Two-sided bounds for a Dirac particle in a half-screened charge

In the continuum in three dimensions (ħ = c = 1, unit mass), the radial Dirac equations are G′ + κG/r = (1 + E − V)F and F′ − κF/r = (1 − E + V)G, with V = −0.475(1 + e^(−r))/r. The less singular solution is taken at r = 0. Bound the lowest level above −1 for κ = −1 (1s1/2), κ = −2 (2p3/2) and κ = 1 (2p1/2). Errors are relative to the binding energy 1 − E.

Bounds are rounded outwards (lower ones down, upper ones up). Errors come from the printed numbers.

Eliminating F shows that Q = ∫[(G′ + κG/r)²/(1 + E − V) + (1 − E + V)G²] dr vanishes on an eigenfunction. Its denominator is positive for E > −1, as V ≤ 0. Completing the square with any guess y(r) for −F/G gives Q ≥ ∫(1 + y²)(L − E)G² dr, where L = V + (1 − y² + y′ − 2κy/r)/(1 + y²). So E ≥ inf L. Since Q falls as E rises, any G with Q < 0 at a trial energy under 1 puts a level below it (Talman's minimax). Averages are taken in G². From a simple start, and with coefficients from convex optimization, each step adds the term that does best and can be rounded and proved in interval arithmetic, with near ties going to the shorter formula. A few of the others, picked by rank, are compared with it, using unrounded and uncertified optima. The tables give L at a few radii, the lower bound's error, and the time to round and prove it. Errors are measured from the middle of a validated node count's interval.

Take κ = −1 (1s1/2). As V ≥ −0.95/r, E ≥ √(1 − 0.95²) ≥ 0.312 (90%).
1. With y = 0.73, L = V + (0.4671 + 1.46/r)/1.5329 ≥ 0.304, tightest at r = ∞.
2. Adding 1/(2 + r) removes 99% of the error. That gain would be 99% as large with e^(−0.5r) and 19% with r/√(0.01 + r²). With y = 0.424 + 0.607/(2 + r), y′ + 2y/r = 0.848/r + 0.607(4 + r)/(r(2 + r)²) and L ≥ 0.6361, tightest at r ≈ 0.26 and 2.3.
3. Adding r/√(4 + r²) removes 93% of the error. That gain would be 96% as large with r e^(−2r) and 45% with 1/(0.1 + r). With y = 0.483 + 0.4823/(2 + r) − 0.0415r/√(4 + r²), y′ + 2y/r = 0.966/r + 0.4823(4 + r)/(r(2 + r)²) − 0.083(6 + r²)/(4 + r²)^(3/2) and L ≥ 0.63799, tightest at r ≈ 0.13 and 1.1.
4. Adding r e^(−5r) removes 60% of the error. That gain would be 86% as large with e^(−5r) and 48% with e^(−2r). With y = 0.4826 + 0.4827/(2 + r) − 0.04104r/√(4 + r²) + 0.0016r e^(−5r), y′ + 2y/r = 0.9652/r + 0.4827(4 + r)/(r(2 + r)²) − 0.08208(6 + r²)/(4 + r²)^(3/2) + 0.0016(3 − 5r)e^(−5r) and L ≥ 0.638079, tightest at r ≈ 0.23, 1.1 and 2.0.
A node count gives 0.6381380 < E < 0.6381381.
step | L(0.05) | L(0.3) | L(0.85) | L(1.8) | L(4) | error | time
1 | 0.817 | 0.723 | 0.628 | 0.526 | 0.422 | 92% | 10 ms
2 | 0.6534 | 0.6363 | 0.6381 | 0.6366 | 0.6393 | 0.56% | 70 ms
3 | 0.63853 | 0.63814 | 0.63802 | 0.63805 | 0.63942 | 0.041% | 0.2 s
4 | 0.638278 | 0.638094 | 0.638091 | 0.638083 | 0.63934 | 0.016% | 0.3 s
G = r e^(−1.2r) has ⟨V⟩ = −24681/28900 ≈ −0.85401 and ⟨1.2²/(1.742 − V)⟩ ≈ 0.59546, whose sum is below −0.258, so E ≤ 0.742 (29%). G = r^0.32 e^(−0.753r) has ⟨V⟩ ≈ −1.92459534 and ⟨(0.68/r + 0.753)²/(1.638168 − V)⟩ ≈ 1.56275954, whose sum is below −0.361832, so E ≤ 0.638168 (0.0083%). The Schrödinger equation gives about 0.7947, rest mass included, which these bounds exclude even without the node count.

Take κ = −2 (2p3/2). As V ≥ −0.95/r, E ≥ √(1 − (0.95/2)²) ≥ 0.8799 (308%).
1. With y = 0.253 − 0.1306r/√(4 + r²), y′ + 4y/r = 1.012/r − 0.5224(5 + r²)/(4 + r²)^(3/2) and L ≥ 0.970441, tightest at r ≈ 7.5.
2. Adding r/(400 + r²) removes 41% of the error. That gain would be 97% as large with r e^(−0.05r). With y = 0.256 − 0.1343r/√(4 + r²) + 0.043r/(400 + r²), y′ + 4y/r = 1.024/r − 0.5372(5 + r²)/(4 + r²)^(3/2) + 0.043(2000 + 3r²)/(400 + r²)² and L ≥ 0.970479, tightest at r ≈ 2.6, 7.8 and 24.
3. Adding r e^(−2r) removes 51% of the error. That gain would be 43% as large with r/(2 + r). With y = 0.2544 − 0.13314r/√(4 + r²) + 0.057r/(400 + r²) − 0.0377r e^(−2r), y′ + 4y/r = 1.0176/r − 0.53256(5 + r²)/(4 + r²)^(3/2) + 0.057(2000 + 3r²)/(400 + r²)² + 0.0377(2r − 5)e^(−2r) and L ≥ 0.970507, tightest at r ≈ 2.5, 6.9 and 23.
A node count gives 0.97053344 < E < 0.97053345.
step | L(2) | L(5.3) | L(9.2) | L(14) | L(20) | error | time
1 | 0.970752 | 0.970522 | 0.970464 | 0.970555 | 0.970599 | 0.31% | 0.1 s
2 | 0.970960 | 0.970542 | 0.970489 | 0.970502 | 0.970484 | 0.18% | 0.2 s
3 | 0.970598 | 0.970531 | 0.970527 | 0.970537 | 0.970513 | 0.090% | 0.4 s
G = r² e^(−0.26r) has ⟨V⟩ ≈ −0.0625958 and ⟨0.26²/(1.97067 − V)⟩ ≈ 0.0332589, whose sum is below −0.02933, so E ≤ 0.97067 (0.46%). G = r^1.77 e^(−0.229r) has ⟨V⟩ ≈ −0.062474140 and ⟨(0.23/r + 0.229)²/(1.9705385 − V)⟩ ≈ 0.033012565, whose sum is below −0.0294615, so E ≤ 0.9705385 (0.017%).

Take κ = 1 (2p1/2).
1. With y = 0.1342 − 1.492/(1 + r), y′ − 2y/r = −0.2684/r + 1.492(2 + 3r)/(r(1 + r)²) and L ≥ 0.96459, tightest at r ≈ 1.9, 4.8 and ∞.
2. Adding 1/(20 + r) removes 46% of the error. That gain would be 99% as large with r/(10 + r). With y = 0.133 − 1.514/(1 + r) + 0.135/(20 + r), y′ − 2y/r = −0.266/r + 1.514(2 + 3r)/(r(1 + r)²) − 0.135(40 + 3r)/(r(20 + r)²) and L ≥ 0.96485, tightest at r ≈ 1.4 and 7.5.
3. Adding r/(25 + r²) removes 40% of the error. That gain would be 85% as large with r e^(−r). With y = 0.1286 − 1.5317/(1 + r) + 0.44/(20 + r) − 0.0554r/(25 + r²), y′ − 2y/r = −0.2572/r + 1.5317(2 + 3r)/(r(1 + r)²) − 0.44(40 + 3r)/(r(20 + r)²) + 0.0554(25 + 3r²)/(25 + r²)² and L ≥ 0.96497, tightest at r ≈ 1.7, 5.4 and 16.
A node count gives 0.965149 < E < 0.965150.
step | L(0.9) | L(3.6) | L(7) | L(12) | L(20) | error | time
1 | 0.96861 | 0.96466 | 0.96478 | 0.96525 | 0.96538 | 1.6% | 80 ms
2 | 0.96681 | 0.96537 | 0.96486 | 0.96492 | 0.96495 | 0.86% | 0.1 s
3 | 0.96735 | 0.96507 | 0.96500 | 0.96500 | 0.96500 | 0.52% | 0.4 s
G = r² e^(−0.3r) has ⟨V⟩ = −238089/3276800 ≈ −0.072659 and ⟨(3/r − 0.3)²/(1.9683 − V)⟩ ≈ 0.040899, whose sum is below −0.0317, so E ≤ 0.9683 (9.0%). G = r^1.04 e^(−0.185r) has ⟨V⟩ ≈ −0.0900454 and ⟨(2.04/r − 0.185)²/(1.96607 − V)⟩ ≈ 0.0561129, whose sum is below −0.03393, so E ≤ 0.96607 (2.6%).

Without the node counts, the best bounds above put E(−2) − E(−1) between 0.33233 and 0.33246, and E(1) − E(−2) between −0.0056 and −0.0044, which fixes the sign of this spin–orbit splitting.